The 5gγ level of OH⁸⁺ at R = 6 bohr

An electron in ℝ³ has H = −½Δ − 8/r_A − 1/r_B in atomic units, with A and B fixed 6 apart. In ξ = (r_A+r_B)/6 and η = (r_B−r_A)/6, 5gγ has axial angular momentum m = 4, no node in ξ and no node in η. We enclose the 5gγ eigenvalue E.

Bounds are rounded outwards (lower ones down, upper ones up). Gaps and percentages come from the printed numbers, unless stated otherwise.

At R = 0 the level is the 5g state of charge 9, at −81/50. At large R, 5gγ becomes A's n = 5 parabolic state with n₁ = 0, n₂ = 0, at −32/25. The multipole series −32/25 − 1/R + 75/(16R³) estimates −1.4250, without proof.

With E = −(1/18)p², 2r_Ar_B(H−E) splits into
X = −∂(ξ²−1)∂ + 16/(ξ²−1) + p²(ξ²−1) − 54ξ on ξ > 1 and Y = −∂(1−η²)∂ + 16/(1−η²) + p²(1−η²) − 42η on |η| < 1.
Let α be X's lowest eigenvalue, and β Y's lowest. Both grow with p, and they cancel at the p of 5gγ. So any p and λ with α ≥ λ ≥ −β prove E ≥ −(1/18)p², and the reverse inequalities prove the reverse.

For a lower bound take p = 5.13 and λ = −24.5, and put ν = 54/2p = 100/19 and x = 10.26(ξ−1). Expand in Laguerre functions, f = x² e^(−x/2) Σ cₖLₖ⁽⁴⁾(x), whose squared norms go as the binomials C(k+4,4). X is the diagonal 20.52(k+5/2) − ν(ν−1) − 54, plus D†D with D = x d/dx + x/2 − 81/19, minus 82.08/(x+20.52). D†D is a sum of squares that link neighbouring k. The last term is −4 plus more squares, since f²x/(x+20.52) is the minimum of (f−d)² + xd²/20.52 over a second series d with coefficients dₖ. Dropping the squares that reach k ≥ 2 can only lower X + 24.5. It leaves a diagonal tail ≥ 36.4 and this form, exact in the proof and rounded here:
−4.638c₀² + 79.41c₁² + (2.263c₀ + 5c₁)² + 4(c₀ − d₀)² + 20(c₁ − d₁)² + 0.9747(d₀ − d₁)².
Gaussian elimination, here and below on the exact form, gives the pivots 4.97 (d₀), 1.27 (c₀), 20.3 (d₁), 15.1 (c₁). Each negative one counts an eigenvalue under λ, and with no negative pivot, α ≥ −24.5.

On series Σ (2l+1)uₗPₗ⁽⁴⁾(η) of associated Legendre functions, Y − 24.5 has the form Σ C(l+4,8)[(2l+1)(l²+l−66.5)uₗ² + 42(l+5)(uₗ−uₗ₊₁)² + 26.3169(l+5)(l+6)(uₗ−uₗ₊₂)²/(2l+3)]. Dropping the squares that reach l ≥ 10 leaves a tail ≥ 43.5 and this symmetric 6×6 band matrix:
l | diagonal | to l+1 | to l+2 | pivot
4 | 174.8 | −378 | −215.3 | 175
5 | 2549 | −3780 | −2004 | 1731
6 | 20874 | −20790 | −10421 | 10198
7 | 119814 | −83160 | −39847 | 52704
8 | 410134 | −270270 | – | 172282
9 | 884762 | – | – | 131337
With no negative pivot, β ≥ 24.5 and E ≥ −(1/18)(5.13)² ≥ −1.463.

For an upper bound keep every square, but set the coefficients with k ≥ 2 or l ≥ 10 to zero, which can only raise α and β. At p = 5.05, λ = −25.5 and ν = 540/101, X + 25.5 gives
−5.239c₀² + 74.81c₁² + (2.347c₀ + 5c₁)² + 5(1.347c₁)² + 4(c₀ − d₀)² + 20(c₁ − d₁)² + 0.9901(d₀ − d₁)² + 5.941d₁²,
which is about −9.4 at (d₀, c₀, d₁, c₁) = (14, 18, −1, −2), so α < −25.5. Y − 25.5 gives Σ C(l+4,8)[(2l+1)(l²+l−67.5)uₗ² + 42(l+5)(uₗ−uₗ₊₁)² + 25.5025(l+5)(l+6)(uₗ−uₗ₊₂)²/(2l+3)], which is about −38804 at (u₄, u₅, u₆, u₇, u₈, u₉) = (100, 38, 13, 4, 1, 0). So β < 25.5 and E < −1.416.

Keeping N Laguerre and L Legendre terms, and tuning p, gives these bounds on E. The spreads are the distances between the two bounds on α, and on β, at the true p.
N | L | α spread | β spread | lower | upper | gap/(−E) | time
0 | 0 | – | – | −4.17 | none | – | 6 ms
2 | 2 | 0.1 | 47 | −3.44 | −1.24 | 154% | 8 ms
2 | 4 | 0.1 | 18 | −2.11 | −1.40 | 50% | 7 ms
2 | 6 | 0.1 | 0.8 | −1.453 | −1.428 | 1.7% | 7 ms
3 | 8 | 5×10⁻⁵ | 0.008 | −1.42959 | −1.42937 | 0.015% | 7 ms
3 | 10 | 5×10⁻⁵ | 4×10⁻⁵ | −1.4293891 | −1.4293868 | 0.00016% | 7 ms
4 | 12 | 7×10⁻⁸ | 1×10⁻⁷ | −1.4293871218 | −1.4293871172 | 3.2×10⁻⁷% | 9 ms
The first row, with no squares, solves 10p + 27/p − 729/p² = 80. With long cuts but one whole group of squares omitted, the bound is −2.17 without p²(1−η²) (52% too low), −2.05 without 42(1−η) (43% too low), −1.525 without D†D (6.7% too low) and −1.452 without the differences of the dₖ (1.6% too low). The estimate −1.4250 was 0.31% too high.

Uncertified, the eigenfunctions of X and Y for 5gγ have ⟨ξ⟩ = 1.597, ⟨ξ²⟩ = 2.617, ⟨η⟩ = 0.582 and ⟨η²⟩ = 0.372. So ⟨1/r_A⟩ = (1/3)(1.597 + 0.582)/(2.617 − 0.372) = 0.324, ⟨1/r_B⟩ = (1/3)(1.597 − 0.582)/(2.617 − 0.372) = 0.151. Their unrounded values give ⟨−½Δ⟩ = 1.31 and, by the virial theorem, dE/dR = 0.020.

Going through the components of 5g, cuts that reach a gap of 0.01% before rounding give:
level | ξ, η nodes | p | N | L | E
5gσ | 0, 4 | 5.8 | 4 | 14 | [−1.8554, −1.8553]
5gπ | 0, 3 | 5.3 | 4 | 13 | [−1.5519, −1.5517]
5gδ | 0, 2 | 5.2 | 3 | 12 | [−1.4849, −1.4847]
5gφ | 0, 1 | 5.1 | 3 | 10 | [−1.4510, −1.4508]
5gγ | 0, 0 | 5.1 | 3 | 9 | [−1.4295, −1.4293]
This proves 5gσ < 5gπ < 5gδ < 5gφ < 5gγ.